A Delsarte–Yudin test of 13 mutually unbiased bases in dimension 13 as a ground state of 1/(r² + 2) on ℂP¹²

N = 169 pure states of a system with 13 levels act as classical particles. Unit vectors x and y have the distance r = √(1 − |⟨x,y⟩|²). The energy E sums 1/(r² + 2) over all 14196 pairs, and E₀ is its minimum. The candidate is 13 of the 14 mutually unbiased bases that are known to exist here.

Bounds are rounded outwards (lower ones down, upper ones up). Unlike other decimals, differences from a bound (also as percentages) use its printed value.

A vector is orthogonal to the 12 others of its basis, and has squared overlap 1/13 with the 156 in other bases.

With t = |⟨x,y⟩|², a pair has f(t) = 1/(3 − t). The zonal polynomials of ℂP¹² are P₁ = (13t − 1)/12, P₂ = (105t² − 28t + 1)/78, P₃ = (680t³ − 360t² + 45t − 1)/364, … Decimals are calculated from unrounded values, and then rounded.
t | partners n | f | P₁ | P₂ | P₃
0 | 12 | 1/3 | −1/12 | 1/78 | −1/364
1/13 | 156 | 13/38 | 0 | −15/2197 | 352/199927
So E/N = ½ Σ n f = 545/19. The candidate's structure factors S_k = 1 + Σ n P_k are S₁ = 0, S₂ = 15/169, S₃ = 2728/2197, so it's a 1-design. Any configuration's S_k are sums of squares, and for h = Σ c_k P_k,
2E/N = 169c₀ − h(1) + Σ n (f − h) + Σ_(k≥1) c_k S_k.
A bound needs h ≤ f and c₁, c₂, … ≥ 0.

Interpolating f at its own 0, 1/13, 1/13 gives Newton coefficients 1/3, 13/114, 169/4332, and h = 865/2527 + (607/5415) P₁ + (2197/75810) P₂. It proves E₀/N ≥ 28.68292, and misses the candidate by (c₂S₂)/2 ≈ 0.00129.

With S₁ = 0 the 168 partners have the mean t = 1/14, so Jensen's inequality suggests a tangent there. At t = 1/14, f = 14/41 and f′ = 196/1681, so the tangent is h = 7476/21853 + (2352/21853) P₁. The slack f − h = (196/1681)(t − 1/14)²/(3 − t) is nonnegative on [0, 1). Hence E₀/N ≥ (169c₀ − h(1))/2 = (169 × 7476/21853 − 756/1681)/2, and
28.68292 ≤ E₀/N ≤ 28.68422.

These bounds differ by 0.00130, which is 1.8% of the 0.0704 saved over random positions. Of the slack, 92.7% comes from t = 0 and 7.3% from t = 1/13.